Weighted cluster bounds for the ionic Hubbard model on a two-dimensional net with triangles, four-rings, 10-rings and four sites per cell at n = 3/8

Spin-½ electrons move on an infinite two-dimensional lattice with sites A, B, C and D in each cell. Each cell's bonds, with the far end's cell offset in brackets, are of five types:
  α: A–B
  β: A–C, B–C
  γ: D–A(1,0), B–D(0,1)
  δ: C–C(0,1)
  ζ: D–D(1,1)
Coordination numbers are 3 for A and B, and 4 for C and D.

  H = −Σ_bonds t T_ij + Σ_sites [U d_i + ε n_i],

with T_ij = Σ_σ (c†_iσ c_jσ + h.c.), n_i = n_i↑ + n_i↓ and d_i = n_i↑ n_i↓. Here t = 1 and U = 5; ε = −3 on A and B; ε = 3 on C and D. There are n = 3/8 electrons per site, or 3/2 per cell, and e is the ground-state energy per site. How well do clusters of 2 to 8 sites, and stars, bound e from below?

Bounds are rounded outwards (lower ones down, upper ones up), and levels are rounded down unless marked “about”; a tiny safety margin can shift even round values. Unless stated otherwise, gaps and percentages come from the printed numbers.

Single bonds. Sharing each site's terms equally among its bonds writes H − μ Σ n_i, with μ = −4.5, as a sum of two-site operators h.
  α, 1 per cell (1 = A, 2 = B): h = −T_12 + (5/3)(d_1 + d_2) + 0.5(n_1 + n_2). With N = 0 to 4 electrons the lowest levels are 0, −0.5, −1/3, 13/6 and 16/3.
  β, 2 per cell (1 = A, 2 = C): h = −T_12 + (5/3) d_1 + 1.25 d_2 + 0.5 n_1 + 1.875 n_2. The levels are 0, 1.1875 − 0.0625√377 ≥ −0.0261, 0.8161, 241/48 − (1/48)√2833 ≥ 3.9119 and 23/3.
  γ, 2 per cell (1 = D, 2 = A): h = −T_12 + 1.25 d_1 + (5/3) d_2 + 1.875 n_1 + 0.5 n_2. The levels are 0, 1.1875 − 0.0625√377 ≥ −0.0261, 0.8161, 241/48 − (1/48)√2833 ≥ 3.9119 and 23/3.
  δ, 1 per cell (1 = C, 2 = C): h = −T_12 + 1.25(d_1 + d_2) + 1.875(n_1 + n_2). The levels are 0, 0.875, 4.375 − 0.125√281 ≥ 2.2796, 5.875 and 10.
  ζ, 1 per cell (1 = D, 2 = D): the same h as δ.
A cell has ⟨Σ n_i⟩ = 1.5, so e ≥ [−0.5 + 2 × (−0.0261) + 2 × (−0.0261) + 0 + 0 − 4.5 × 1.5]/4 = −1.8386.

Stars. Give each site its own terms, with μ = −2.5, and half of each of its bonds. Its neighbours then enter through a single orbital 2, with hopping ½√(Σt²).
  A and B: Σt² = 3 × 1², so h = −√0.75 T_12 + 5 d_1 − 0.5 n_1, with lowest levels 0, −0.25 − 0.25√13 ≥ −1.1514, −1.6655, 1.75 − 0.25√93 ≥ −0.6610 and 4 for N = 0 to 4.
  C: Σt² = 4 × 1², so h = −T_12 + 5 d_1 + 5.5 n_1, with lowest levels 0, 2.75 − 0.25√137 ≥ −0.1762, −0.3493, 10.75 − 0.25√457 ≥ 5.4056 and 16 for N = 0 to 4.
  D: Σt² = 4 × 1², so h = −T_12 + 5 d_1 + 5.5 n_1, with lowest levels 0, 2.75 − 0.25√137 ≥ −0.1762, −0.3493, 10.75 − 0.25√457 ≥ 5.4056 and 16 for N = 0 to 4.
So e ≥ [2 × (−1.6655) − 0.3493 − 0.3493 − 2.5 × 1.5]/4 = −1.9449.

Upper bounds come from trial states. Uncorrelated sites, filled at random so as to minimize just the on-site terms, have energy −1.125. A Hartree–Fock state in a doubled cell (local spins up to 0.39, a net spin of 0.06 per site, densities that differ by up to 0.43 on equivalent sites) gives e ≤ −1.4609. Separate strips holding 13/14 of the bonds, in matrix-product states of bond dimension 120, give e ≤ −1.5215. A gap is the distance from a lower bound to −1.5215, relative to the energy −1.125 + 1.5215 = 0.3965 gained over the uncorrelated sites.

Anderson's clusters. Averaging a ground state over the lattice's symmetries keeps its energy and gives equivalent terms equal means. The equivalent sites are A ~ B. So if a cluster operator h has the same total coefficient, for each type of term, as one cell of H − μ Σ n_i, then 4e − 1.5μ = ⟨h⟩, which is at least the lowest level λ of h over all sectors of particle number and Sᶻ. Each bound has its own best μ, and a cluster's means refer to a mixture of the lowest states of h with the right density. Several clusters (I, II, …) may share h, and then their λ add. In equal sharing, each of them counts once for every symmetric copy that it has per cell. The table gives the lower bound on e when each total is shared equally, and when the shares are optimized. Sites are named by position, so B10 is site B of cell (1,0).
row | sites | shape | bonds | largest sector | equal weights | optimized | gap | seconds
(a) | A00 B00 C00; D00 A10 D11; A00 C00 C01 | triangle; path; path | 1α 2β; 1γ 1ζ; 1β 1δ | 9 | −1.9262 | −1.6364 | 29% | 0.2
(b) | A00 B00 C00 D01; D00 A10 B10 D11; A00 B00 C00 C01 | triangle, one dangling site; 4-ring; triangle, one dangling site | 1α 2β 1γ; 1α 2γ 1ζ; 1α 2β 1δ | 36 | −1.6807 | −1.6167 | 24% | 0.3
(c) | A00 B00 C00 D01; A00 B00 C00 C01; B00 D01 A11 D12 | triangle, one dangling site; triangle, one dangling site; star | 1α 2β 1γ; 1α 2β 1δ; 2γ 1ζ | 36 | −1.7061 | −1.6147 | 24% | 0.3
(d) | D00 A10 B10 C10 D11; A00 B00 C00 C01 D01 | triangle, 4-ring; triangle, two dangling sites | 1α 2β 2γ 1ζ; 1α 2β 1γ 1δ | 100 | −1.7123 | −1.6100 | 22% | 0.4
(e) | D00 A10 B10 C10 D11; C00 A01 B01 C01 C02 | triangle, 4-ring; triangle, two dangling sites | 1α 2β 2γ 1ζ; 1α 2β 2δ | 100 | −1.6994 | −1.6100 | 22% | 0.3
(f) | D01 C10 A11 B11 C11 D12 | triangle, 4-ring, one dangling site | 1α 2β 2γ 1δ 1ζ | 400 | −1.6680 | −1.6075 | 22% | 0.3
(g) | B00 D01 C10 A11 B11 C11 D12 | triangle, 4-ring, two dangling sites | 1α 2β 3γ 1δ 1ζ | 1225 | −1.7159 | −1.5864 | 16% | 1
(h) | D01 C10 A11 B11 C11 C12 D12 | triangle, 4-ring, two dangling sites | 1α 2β 2γ 2δ 1ζ | 1225 | −1.7468 | −1.6067 | 21% | 0.8
(i) | D01 A10 B10 C10 A11 B11 C11 D12 | two triangles, 4-ring | 2α 4β 2γ 1δ 1ζ | 4900 | −1.6320 | −1.5922 | 18% | 3
(j) | B00 D01 C10 A11 B11 C11 C12 D12 | triangle, 4-ring, three dangling sites | 1α 2β 3γ 2δ 1ζ | 4900 | −1.7860 | −1.5815 | 15% | 9
With equal weights (d), (e), (g), (h) and (j) each lose to some smaller cluster. Optimized, (b) with 4 sites beats every equal-weight row. At equal size, optimized (j) beats (i) despite having fewer bonds.

Number the sites as listed, from 1. Row (a) has bonds α 12, β 13 23 in I, γ 12, ζ 13 in II and β 12, δ 23 in III. Its optimized weights, at μ = −3.51, round to
  h on I = −T_12 − 2(T_13 + T_23)/2 + 10.12(d_1 + d_2)/2 + 5 d_3 + 0.14(n_1 + n_2)/2 + 4.51 n_3.
  h on II = −2 T_12 − T_13 − 0.12 d_2 + 4.49 d_1 + 0.51 d_3 + 0.88 n_2 + 5.52 n_1 + 0.99 n_3.
  h on III = −T_23 + n_2 + n_3.
With 0, 1, 2, … electrons the lowest levels are about 0.00, −1.276, −1.277, 2.51, 8.37, 14.56, 24.42 on I; 0.000, −0.005, −0.008, 0.98, 2.38, 9.13, 19.66 on II; 0.000, 0.000, 0.000, 0.000, 0.000, 2.00, 4.00 on III. The proved minima give e ≥ [−1.2769 − 0.0079 − 0.0001 − 3.51 × 1.5]/4 ≥ −1.6375. A separate certificate, not shown, has less rounded coefficients, and its own minima over all particle numbers give −1.6364.

Row (d) has bonds α 23, β 24 34, γ 12 35, ζ 15 in I and α 12, β 13 23, γ 25, δ 34 in II. Its optimized weights, at μ = −3.58, round to
  h on I = −0.89 T_23 − 1.53(T_24 + T_34)/2 − 1.89(T_12 + T_35)/2 − T_15 + 8.75(d_2 + d_3)/2 + 3.25 d_4 + 4.87(d_1 + d_5)/2 + 1.01(n_2 + n_3)/2 + 3.53 n_4 + 6.32(n_1 + n_5)/2.
  h on II = −0.11 T_12 − 0.22 T_13 − 0.25 T_23 − 0.11 T_25 − T_34 + 0.56 d_1 + 0.69 d_2 + 1.45 d_3 + 0.3 d_4 + 0.13 d_5 + 0.06 n_1 + 0.09 n_2 + 2.09 n_3 + 0.96 n_4 + 0.26 n_5.
The levels are about 0.00, −0.936, −0.935, 1.55, 4.38, 7.86, 12.26, 17.56, 24.19, 31.38, 38.59 on I; 0.00, −0.135, −0.134, 0.11, 0.45, 0.93, 1.54, 2.26, 3.12, 6.10, 10.05 on II. The proved minima give e ≥ [−0.9356 − 0.1347 − 3.58 × 1.5]/4 ≥ −1.6101. A separate certificate with less rounded coefficients gives −1.6100.

Row (f) has bonds α 34, β 35 45, γ 13 46, δ 25, ζ 16. Its optimized weights, at μ = −3.61, round to
  h = −T_34 − 2(T_35 + T_45)/2 − 2(T_13 + T_46)/2 − T_25 − T_16 + 10(d_3 + d_4)/2 − 0.23 d_2 + 5.23 d_5 + 5(d_1 + d_6)/2 + 1.22(n_3 + n_4)/2 + 0.94 n_2 + 5.67 n_5 + 6.61(n_1 + n_6)/2.
The levels are about 0.00, −1.015, −1.014, −0.22, 0.40, 3.15, 6.31, 10.72, 15.65, 22.63, 29.87, 37.58, 48.88. The proved minimum gives e ≥ [−1.0152 − 3.61 × 1.5]/4 ≥ −1.6076. A separate certificate with less rounded coefficients gives −1.6075.

Row (g) has bonds α 45, β 46 56, γ 12 24 57, δ 36, ζ 27. In its certificate, at μ = −3.21, h is the sum over rows of the coefficient times the average of the operators.
operators | equal share | mean at equal shares (uncertified) | optimized coefficient, rounded
T_ij on β bonds, total −2:
  T_46 | 1/2 | 0.83 | −1.08
  T_56 | 1/2 | 0.83 | −0.92
T_ij on γ bonds, total −2:
  T_12 | 1/3 | 0.22 | −0.84
  T_24 | 1/3 | 0.42 | −0.98
  T_57 | 1/3 | 0.39 | −0.18
d_i on A and B, total 10:
  d_1 | 1/3 | 0.0002 | 0.34
  d_4 | 1/3 | 0.08 | 5.26
  d_5 | 1/3 | 0.08 | 4.4
d_i on C, total 5:
  d_3 | 1/2 | 0.00002 | −0.13
  d_6 | 1/2 | 0.01 | 5.13
d_i on D, total 5:
  d_2 | 1/2 | 0.0006 | 4.36
  d_7 | 1/2 | 0.0003 | 0.64
n_i on A and B, total 0.42:
  n_1 | 1/3 | 0.36 | 0.03
  n_4 | 1/3 | 0.81 | 0.25
  n_5 | 1/3 | 0.81 | 0.14
n_i on C, total 6.21:
  n_3 | 1/2 | 0.02 | 0.72
  n_6 | 1/2 | 0.23 | 5.49
n_i on D, total 6.21:
  n_2 | 1/2 | 0.07 | 5.08
  n_7 | 1/2 | 0.05 | 1.13
The terms that leave no choice add −T_45 − T_36 − T_27.
The levels are about 0.00, −1.24, −1.531, −1.530, −1.31, −0.72, −0.20, 0.83, 2.38, 6.21, 11.16, 17.58, 24.77, 34.65, 45.68. The proved minimum gives e ≥ [−1.5307 − 3.21 × 1.5]/4 ≥ −1.5865. A separate certificate with less rounded coefficients gives −1.5864. Equal weights let ⟨n_5⟩ exceed ⟨n_1⟩ by 0.45, and the optimum brings both to about 0.66.

Reweighting (g) gains 0.1295, or 67% of its gap at equal weights. By the unrounded bounds of separate runs, reweighting only n_i gives 77% of that gain, only d_i gives 44% and only T_ij gives 8%. Reweighting all but n_i gives 48%, all but d_i gives 81% and all but T_ij gives 98%.

The gap 0.0649 of (g) splits among the terms of H by the difference of their uncertified means:
term | coefficient per site | mean in the bound | in the best trial state | part of the gap
T_ij on α bonds | −0.25 | 1.121 | 1.129 | −0.002
T_ij on β bonds | −0.5 | 0.470 | 0.389 | 0.041
T_ij on γ bonds | −0.5 | 0.398 | 0.295 | 0.052
T_ij on δ bonds | −0.25 | 0.179 | 0.026 | 0.038
T_ij on ζ bonds | −0.25 | 0.155 | 0.067 | 0.022
n_i on A and B | −1.5 | 0.664 | 0.692 | −0.042
n_i on C | 0.75 | 0.092 | 0.062 | −0.023
n_i on D | 0.75 | 0.079 | 0.054 | −0.019
Three smaller terms, not listed, make up −0.002.

Result: −1.5815 ≤ e ≤ −1.5215, a gap of 15%. The lower bound comes from row (j), by a separate certificate that is not shown. The best mean-field energy found, −1.4609, is too high by 0.0606 to 0.1206.